A lower bound worked in full for H₂PS⁺ with P–S at 3.7 Å, (4e, 4o)

The model geometry is planar C2v, with these bond lengths in Å: P–S 1.87; each P–H 1.42. Angle: H1–P–H2 112°. From there P–S is set to 3.7 Å, the pieces moving rigidly. H is the Coulomb Hamiltonian of 4 electrons in the 4 natural orbitals of a ¹A₁ CASSCF/cc-pVDZ solution, with 14 inner orbitals (8 a₁, 2 b₁, 4 b₂) kept full.

Orbitals (C2v labels; main atomic weights):
1 (a₁): σ(P–S); S 3p 43%, P 3p 39%
2 (b₁): π(P–S); P 3p 50%, S 3p 50%
3 (b₁): π*(P–S); S 3p 50%, P 3p 50%
4 (a₁): σ*(P–S); S 3p 56%, P 3p 28%

With E_pq = Σ_σ a†_pσ a_qσ, and leaving out the constant energy of the nuclei and inner orbitals, H = Σ h_pq E_pq + ½ Σ (pq|rs)(E_pq E_rs − δ_qr E_ps). The integrals below, rounded to whole millihartrees (mEh), define this finite model, whose lower bounds say nothing about the continuum. Those not related to them by permutation symmetry are zero.
h₁₁ = −1445, h₂₂ = −1330, h₃₃ = −1323, h₄₄ = −1386, h₁₄ = −79, h₂₃ = −17
(11|11) = 324, (22|22) = 300, (33|33) = 304, (44|44) = 333, (11|22) = 281, (11|33) = 281, (11|44) = 323, (22|33) = 302, (22|44) = 288, (33|44) = 289
(12|12) = 19, (13|13) = 17, (14|14) = 154, (23|23) = 164, (24|24) = 18, (34|34) = 19
(11|14) = 20, (11|23) = 7, (12|13) = 6, (12|24) = 5, (12|34) = 19, (13|24) = 17, (13|34) = 5, (14|22) = −2, (14|23) = 132, (14|33) = −2, (14|44) = −14, (22|23) = −10, (23|33) = −10, (23|44) = −22, (24|34) = 3

Enclose its lowest singlet energy E by a trial state and a certificate short enough to check.

Energy bounds are rounded outwards (lower ones down, upper ones up), and floors on eigenvalues and the certificate's constant are rounded down. Gaps come from the printed energies.

The determinant Φ with occupations |2200⟩ has E₀ = 2h₁₁ + 2h₂₂ + (11|11) + (22|22) + 4(11|22) − 2(12|12) = −3840. These orthogonal functions have its spin:
E₄₂²Φ/2, with coupling to Φ (24|24) = 18, lies −2h₂₂ + 2h₄₄ − (22|22) + (44|44) − 4(11|22) + 4(11|44) + 2(12|12) − 2(14|14) = −181 above it
E₃₂E₄₁Φ, with squared norm 4 and coupling to Φ −2(13|24) + 4(14|23) = 494
E₃₁²E₄₂²Φ/4, with coupling to Φ 0
E₃₂²Φ/2, with coupling to Φ (23|23) = 164
E₄₁²Φ/2, with coupling to Φ (14|14) = 154
On Φ and these, H − E₀ has the lower triangle [0; 18, −181; 494, −72, 1606; 0, 17, 494, 177; 164, 19, 490, 154, 22; 154, 19, 490, 164, 0, 157]. The coefficients 1, −0.01, −0.02, 0.58, −0.9, −0.59 give E ≤ −3840 − 619.3354/2.4962 ≤ −4088.11. Full CI, which is numerically exact, gives E ≤ −4119.361, so the correlation energy E₀ − E is 279.361 mEh.

On 4 electrons, H is a sum over pairs of K = (h + h′)/3 + v, where h and h′ act on the pair's two electrons and v is their repulsion. A singlet has on average 3 singlet and 3 triplet pairs. Each costs at least K's lowest eigenvalue for its spin (the D condition). The normalized pair 11 has 2×(−1445)/3 + 324 = −639.3, and 12 has (−1445 − 1330)/3 + 281 ± 19. Here are K's blocks, as rounded lower triangles, each with a floor on its eigenvalues that was proved by exact elimination.
Singlet 11, 14, 22, 23, 33, 44: [−639.3; −9.0, −466.7; 19.0, 7.1, −586.7; 8.5, 36.0, −22.2, −418.3; 17.0, 7.1, 164.0, −22.2, −578.0; 154.0, −57.0, 18.0, 4.2, 19.0, −591.0] ≥ −774.2
Singlet 12, 13, 24, 34: [−625.0; 7.3, −624.7; −23.3, 151.0, −599.3; 149.0, −23.3, −24.7, −595.0] ≥ −778.4
Triplet 12, 13, 24, 34: [−663.0; −4.7, −658.7; 33.3, −113.0, −635.3; −115.0, 33.3, −30.7, −633.0] ≥ −779.6
Triplet 14, 23: [−774.7; 2.0, −746.3] ≥ −774.9
So E ≥ −3×778.4 − 3×779.6 = −4674.0, a gap of 199% of the correlation energy.

Holes give the Q condition. The full shell has the Fock elements F₁₁ = −1445 + 324 + 2×281 − 19 + 2×281 − 17 + 2×323 − 154 = 459, F₂₂ = −1330 + 300 + 2×281 − 19 + 2×302 − 164 + 2×288 − 18 = 511, F₃₃ = −1323 + 304 + 2×281 − 17 + 2×302 − 164 + 2×289 − 19 = 525, F₄₄ = −1386 + 333 + 2×323 − 154 + 2×288 − 18 + 2×289 − 19 = 556, F₁₄ = −91 and F₂₃ = −76, and the energy tr(h + F) = −3433. Its 4 holes have −F for h and the same repulsion, and form 3 singlet and 3 triplet pairs.
Singlet 11, 14, 22, 23, 33, 44: [18.0; 71.2, 138.7; 19.0, 7.1, −40.7; 8.5, 36.0, 21.7, 120.7; 17.0, 7.1, 164.0, 21.7, −46.0; 154.0, 23.1, 18.0, 4.2, 19.0, −37.7] ≥ −207.5
Singlet 12, 13, 24, 34: [−23.3; 38.3, −30.0; 33.3, 151.0, −49.7; 149.0, 33.3, 6.3, −52.3] ≥ −202.2
Triplet 12, 13, 24, 34: [−61.3; 26.3, −64.0; −23.3, −113.0, −85.7; −115.0, −23.3, 0.3, −90.3] ≥ −201.9
Triplet 14, 23: [−169.3; 2.0, −207.3] ≥ −207.5
So E ≥ −3433 − 3×207.5 − 3×207.5 = −4678.0, a gap of 200%.

Subtracting squares first does better. Let γ_pq = ⟨E_pq⟩ and Γ_pq,rs = Σ_στ ⟨a†_pσ a†_qτ a_sτ a_rσ⟩ = Γ_qp,sr = Γ_rs,pq in a real state, so that ⟨H⟩ = Σ h_pq γ_pq + ½ Σ (pr|qs) Γ_pq,rs. ‖B‖² is ⟨B†B⟩ summed over any spin components, P†_pq = a†_p↑a†_q↓ + a†_q↑a†_p↓ (one term if p = q), and σ_pq = a†_p σ a_q with Pauli's matrices.
s₁ = ‖E₁₄ + E₂₃ + 0.95E₃₂ + 0.81E₄₁‖² = 0.6561γ₁₁ + 0.9025γ₂₂ + γ₃₃ + γ₄₄ + 1.6561Γ₁₄,₄₁ + 1.9025Γ₂₃,₃₂ + 1.62Γ₁₁,₄₄ + 3.52Γ₁₂,₄₃ + 3.539Γ₁₃,₄₂ + 1.9Γ₂₂,₃₃
s₂ = ‖P†₁₄ + 0.89P†₁₁ + 0.7P†₄₄ + 0.3P†₂₃‖² = 3.4621 − 1.7921γ₁₁ − 0.09γ₂₂ − 0.09γ₃₃ − 1.49γ₄₄ − 3.18γ₁₄ + 0.39605Γ₁₁,₁₁ + Γ₁₄,₁₄ + Γ₁₄,₄₁ + 0.09Γ₂₃,₂₃ + 0.09Γ₂₃,₃₂ + 0.245Γ₄₄,₄₄ + 1.78Γ₁₁,₁₄ + 0.534Γ₁₁,₂₃ + 0.623Γ₁₁,₄₄ + 0.6Γ₁₄,₂₃ + 0.6Γ₁₄,₃₂ + 1.4Γ₁₄,₄₄ + 0.42Γ₂₃,₄₄
s₃ = ‖P†₁₃ + 0.88P†₂₄ + 0.86P†₃₄ + 0.83P†₁₂‖² = 6.4058 − 1.6889γ₁₁ − 1.4633γ₂₂ − 1.7396γ₃₃ − 1.514γ₄₄ − 3.1808γ₁₄ − 3.1736γ₂₃ + 0.6889Γ₁₂,₁₂ + 0.6889Γ₁₂,₂₁ + Γ₁₃,₁₃ + Γ₁₃,₃₁ + 0.7744Γ₂₄,₂₄ + 0.7744Γ₂₄,₄₂ + 0.7396Γ₃₄,₃₄ + 0.7396Γ₃₄,₄₃ + 1.66Γ₁₂,₁₃ + 1.4608Γ₁₂,₂₄ + 1.66Γ₁₂,₃₁ + 1.4276Γ₁₂,₃₄ + 1.4608Γ₁₂,₄₂ + 1.4276Γ₁₂,₄₃ + 1.76Γ₁₃,₂₄ + 1.72Γ₁₃,₃₄ + 1.76Γ₁₃,₄₂ + 1.72Γ₁₃,₄₃ + 1.5136Γ₂₄,₃₄ + 1.5136Γ₂₄,₄₃
s₄ = ‖σ₄₄ + 0.96σ₁₄ − 0.49σ₄₁‖² = 0.7203γ₁₁ + 5.7648γ₄₄ − 2.94γ₁₄ − 2.3234Γ₁₄,₁₄ − 1.1617Γ₁₄,₄₁ − 3Γ₄₄,₄₄ + 2.8224Γ₁₁,₄₄ − 2.82Γ₁₄,₄₄
s₅ = ‖E₂₃ + 0.86E₃₂ − 0.78E₄₄ + 0.74E₄₁‖² = 0.5476γ₁₁ + 0.7396γ₂₂ + γ₃₃ + 0.6084γ₄₄ − 1.1544γ₁₄ + 0.5476Γ₁₄,₄₁ + 1.7396Γ₂₃,₃₂ + 0.6084Γ₄₄,₄₄ + 1.48Γ₁₂,₄₃ + 1.2728Γ₁₃,₄₂ − 1.1544Γ₁₄,₄₄ + 1.72Γ₂₂,₃₃ − 2.9016Γ₂₄,₃₄
s₆ = ‖σ₁₃ − 0.64σ₁₂ − 0.54σ₄₂ + 0.45σ₄₃‖² = 2.1036γ₂₂ + 3.6075γ₃₃ − 5.298γ₂₃ − 0.8192Γ₁₂,₁₂ − 0.4096Γ₁₂,₂₁ − 2Γ₁₃,₁₃ − Γ₁₃,₃₁ − 0.5832Γ₂₄,₂₄ − 0.2916Γ₂₄,₄₂ − 0.405Γ₃₄,₃₄ − 0.2025Γ₃₄,₄₃ + 2.56Γ₁₂,₁₃ − 0.6912Γ₁₂,₂₄ + 1.28Γ₁₂,₃₁ + 1.08Γ₁₂,₃₄ − 1.3824Γ₁₂,₄₂ + 2.16Γ₁₂,₄₃ + 0.576Γ₁₃,₂₄ − 0.9Γ₁₃,₃₄ + 1.152Γ₁₃,₄₂ − 1.8Γ₁₃,₄₃ + 0.972Γ₂₄,₃₄ + 0.486Γ₂₄,₄₃
s₇ = ‖E₁₂ − 0.68E₁₃‖² = γ₂₂ + 0.4624γ₃₃ − 1.36γ₂₃ + Γ₁₂,₂₁ + 0.4624Γ₁₃,₃₁ − 1.36Γ₁₂,₃₁

In ⟨H⟩ − 58.6s₁ − 37s₂ − 14s₃ − 3.6s₄ − 12s₅ − 4s₆ − 8.7s₇, these coefficients change:
constant: −3.4621×37 − 6.4058×14 ≥ −217.78
γ₁₁: −1445 − 0.6561×58.6 + 1.7921×37 + 1.6889×14 − 0.7203×3.6 − 0.5476×12 ≈ −1402.66
γ₂₂: −1330 − 0.9025×58.6 + 0.09×37 + 1.4633×14 − 0.7396×12 − 2.1036×4 − 8.7 ≈ −1385.06
γ₃₃: −1323 − 58.6 + 0.09×37 + 1.7396×14 − 12 − 3.6075×4 − 0.4624×8.7 ≈ −1384.37
γ₄₄: −1386 − 58.6 + 1.49×37 + 1.514×14 − 5.7648×3.6 − 0.6084×12 ≈ −1396.33
γ₁₄: −158 + 3.18×37 + 3.1808×14 + 2.94×3.6 + 1.1544×12 ≈ 28.63
γ₂₃: −34 + 3.1736×14 + 5.298×4 + 1.36×8.7 ≈ 43.45
Γ₁₁,₁₁: 162 − 0.39605×37 ≈ 147.35
Γ₁₂,₁₂: 281 − 0.6889×14 + 0.8192×4 ≈ 274.63
Γ₁₂,₂₁: 19 − 0.6889×14 + 0.4096×4 − 8.7 ≈ 2.29
Γ₁₃,₁₃: 281 − 14 + 2×4 = 275
Γ₁₃,₃₁: 17 − 14 + 4 − 0.4624×8.7 ≈ 2.98
Γ₁₄,₁₄: 323 − 37 + 2.3234×3.6 ≈ 294.36
Γ₁₄,₄₁: 154 − 1.6561×58.6 − 37 + 1.1617×3.6 − 0.5476×12 ≈ 17.56
Γ₂₃,₂₃: 302 − 0.09×37 = 298.67
Γ₂₃,₃₂: 164 − 1.9025×58.6 − 0.09×37 − 1.7396×12 ≈ 28.31
Γ₂₄,₂₄: 288 − 0.7744×14 + 0.5832×4 ≈ 279.49
Γ₂₄,₄₂: 18 − 0.7744×14 + 0.2916×4 ≈ 8.32
Γ₃₄,₃₄: 289 − 0.7396×14 + 0.405×4 ≈ 280.27
Γ₃₄,₄₃: 19 − 0.7396×14 + 0.2025×4 ≈ 9.46
Γ₄₄,₄₄: 166.5 − 0.245×37 + 3×3.6 − 0.6084×12 ≈ 160.93
Γ₁₁,₁₄: 40 − 1.78×37 = −25.86
Γ₁₁,₂₃: 12 − 0.534×37 ≈ −7.76
Γ₁₁,₄₄: 154 − 1.62×58.6 − 0.623×37 − 2.8224×3.6 ≈ 25.86
Γ₁₂,₁₃: 14 − 1.66×14 − 2.56×4 = −19.48
Γ₁₂,₂₄: 10 − 1.4608×14 + 0.6912×4 ≈ −7.69
Γ₁₂,₃₁: 12 − 1.66×14 − 1.28×4 + 1.36×8.7 ≈ −4.53
Γ₁₂,₃₄: 34 − 1.4276×14 − 1.08×4 ≈ 9.69
Γ₁₂,₄₂: −4 − 1.4608×14 + 1.3824×4 ≈ −18.92
Γ₁₂,₄₃: 264 − 3.52×58.6 − 1.4276×14 − 1.48×12 − 2.16×4 ≈ 11.34
Γ₁₃,₂₄: 38 − 1.76×14 − 0.576×4 ≈ 11.06
Γ₁₃,₃₄: 10 − 1.72×14 + 0.9×4 = −10.48
Γ₁₃,₄₂: 264 − 3.539×58.6 − 1.76×14 − 1.2728×12 − 1.152×4 ≈ 12.09
Γ₁₃,₄₃: −4 − 1.72×14 + 1.8×4 = −20.88
Γ₁₄,₂₃: 38 − 0.6×37 = 15.8
Γ₁₄,₃₂: 34 − 0.6×37 = 11.8
Γ₁₄,₄₄: −28 − 1.4×37 + 2.82×3.6 + 1.1544×12 ≈ −55.8
Γ₂₂,₃₃: 164 − 1.9×58.6 − 1.72×12 = 32.02
Γ₂₃,₄₄: 6 − 0.42×37 = −9.54
Γ₂₄,₃₄: −44 − 1.5136×14 + 2.9016×12 − 0.972×4 ≈ −34.26
Γ₂₄,₄₃: 6 − 1.5136×14 − 0.486×4 ≈ −17.13
Sharing each, unrounded, among its equal moments gives new integrals, and a new K.
Singlet 11, 14, 22, 23, 33, 44: [−640.41; −11.54, −621.07; 19.00, 7.07, −623.37; −5.49, 13.80, −3.90, −596.16; 17.00, 7.07, 32.02, −3.90, −618.91; 25.86, −32.71, 18.00, −6.75, 19.00, −609.02] ≥ −658.22
Singlet 12, 13, 24, 34: [−652.31; −4.76, −651.03; −8.53, 11.57, −639.31; 10.52, −10.91, −18.45, −637.18] ≥ −658.24
Triplet 12, 13, 24, 34: [−656.90; −0.23, −656.99; 0.85, −0.52, −655.96; −0.82, 0.43, −1.32, −656.09] ≥ −657.43
Triplet 14, 23: [−656.20; 2.00, −652.78] ≥ −657.13
So E ≥ −217.78 − 3×658.24 − 3×657.43 = −4164.79, a gap of 16%, and with the short trial state −4164.79 ≤ E ≤ −4088.11.

What each square buys, with the weights optimized afresh each time:
square | E ≥ with those up to it | E ≥ with all but it
s₁ | −4308.5 | −4559
s₂ | −4233.7 | −4236.1
s₃ | −4216.6 | −4192.5
s₄ | −4202.0 | −4198.1
s₅ | −4188.2 | −4200.5
s₆ | −4181.9 | −4188.1
s₇ | −4163.0 | −4181.9

A semidefinite program over all squares of aa, a†a† and a†a (DQG) certifies −4123.51 (a gap of 1.5%, in 0.04 s). Adding T1 and T2′, the sums of two squares of cubic operators whose three-electron terms cancel, gives −4119.934 (a gap of 0.21%, in 0.1 s).